One proton and two neutrons in the 0d5/2 shell with a delta force: bounds on the lowest I = 7/2, T = 1/2 level

One proton and two neutrons occupy one j = 5/2 orbit, a finite basis of 12 states, as in the simplest model of ¹⁹F on a ¹⁶O core. In MeV,
H = −2 n₀ − 1.63 n₁ − 0.46 n₂ − 0.91 n₃ − 0.19 n₄ − 1.43 n₅,
where n_J counts the pairs of angular momentum J = 0, …, 5 (isospin 1 for even J, 0 for odd). The pair energies are those of an attractive contact force whose spin-triplet strength is 1.5 times its singlet strength, scaled and rounded. Bound E, the lowest of the two levels with total spin I = 7/2 and isospin T = 1/2.

After allowing for any numerical error, bounds are rounded outwards (lower ones down, upper ones up). Gaps and percentages come from the printed numbers.

⟨H⟩ depends only on the mean n_J ≥ 0, so minimizing it under any conditions that every state obeys bounds E from below. There are 3·2/2 = 3 pairs, so E ≥ 3·(−2) = −6. Written as a sum over pairs, T² fixes Y = n₀ + n₂ + n₄ at T(T + 1)/2 + 3·3·1/8 = 3/2. Likewise I² fixes X = 2 n₁ + 6 n₂ + 12 n₃ + 20 n₄ + 30 n₅ at I(I + 1) + 3·1·j(j + 1) = 63/4 + 105/4 = 42. These sum rules give −5.167, at n₀ = 3/2, n₁ = 3/28 and n₅ = 39/28.

The square of the rank-k multipole operator (k = 2, …, 5) can't be negative. Recoupled into pairs, it is G_k = 3 + 2 Σ R_k(J) n_J ≥ 0, with R_k(J) = −6(−1)^J{5/2 5/2 J; 5/2 5/2 k} (a 6j symbol). The isovector one (k ≥ 1) is G′_k = 9 + 2 (Σ_(J even) − 3 Σ_(J odd)) R_k(J) n_J ≥ 0. The SO(5) quasi-spin Casimir gives n₀ = [(3 − v)(15 − v)/4 + t(t + 1) − 3/4]/6 at seniority v and reduced isospin t. State counting allows (v, t) = (3, 1/2), so n₀ = 0.

Of these 10 inequalities the minimum violates one. Each step imposes the violated one that raises the bound most.
1. Imposing n₀ ≤ 0 gives E ≥ −2.921, at n₁ = 3/7, n₂ = 3/2 and n₅ = 15/14.
Now all 10 hold. The linear program's multipliers give a certificate, in which no term after the first is negative in this sector. Using Σ n_J = 3,
H = −4089/1400 + (227/350) n₃ + (17/100) n₄ + (262/175) (−n₀) + (799/700) (Y − 3/2) + (1/140) (X − 42) ≥ −4089/1400.
Leaving out one group at a time, the linear program falls to −5.167 without seniority, and can spare the G′_k, the even-rank G_k or the odd-rank G_k.

Trial states in this sector bound E from above. One of greatest G₂, with n_J ≈ 0, 0.50, 1.28, 0.05, 0.22, 0.94, gives E ≤ −2.848. The best I = 7/2, T = 1/2 vector in 6 determinants (5 ms), with n_J ≈ 0, 0.57, 1.19, 0.02, 0.31, 0.91, gives E ≤ −2.854. The best vector's excess of 0.067 MeV over −2.921 comes from the certificate's terms (multiplier times value in the unrounded state), led by (17/100)·0.308 for n₄ (78%) and (227/350)·0.0220 for n₃ (21%). The other 1% is rounding.

For O of the form a†a†a† (T1) or a†a†a (T2), the three-body terms of O†O + OO† ≥ 0 cancel, which leaves 25 matrix conditions on the n_J, of size ≤ 6. Step 1 satisfies them all, so they gain nothing.
conditions | E ≥ | gap | time
sum rules | −5.167 | 128% | <1 ms
linear program | −2.921 | 3.7% | <1 ms
+ T1 | −2.921 | 3.7% | 10 ms
+ T2 | −2.921 | 3.7% | 30 ms
Gaps to the upper bound are shares of the 1.81 MeV spread of the pair energies. So −2.921 ≤ E ≤ −2.854 MeV.

Nearby spins have these numbers of levels, two lower bounds and upper bound.
I | levels | linear program | + T1, T2 | E ≤
1/2 | 1 | −3.03 | −3.03 | −2.05
3/2 | 1 | −3.01 | −3.01 | −2.62
5/2 | 2 | −4.72 | −4.72 | −4.47
7/2 | 2 | −2.93 | −2.93 | −2.85
9/2 | 1 | −2.86 | −2.85 | −2.53
11/2 | 1 | −2.69 | −2.67 | −2.05
13/2 | 1 | −2.43 | −2.43 | −2.42
The lowest T = 1/2 level lies at or below −4.47. Run on all 7 possible spins, the linear program proves that it has I = 5/2, the least bound among the rest being −3.03 at I = 1/2.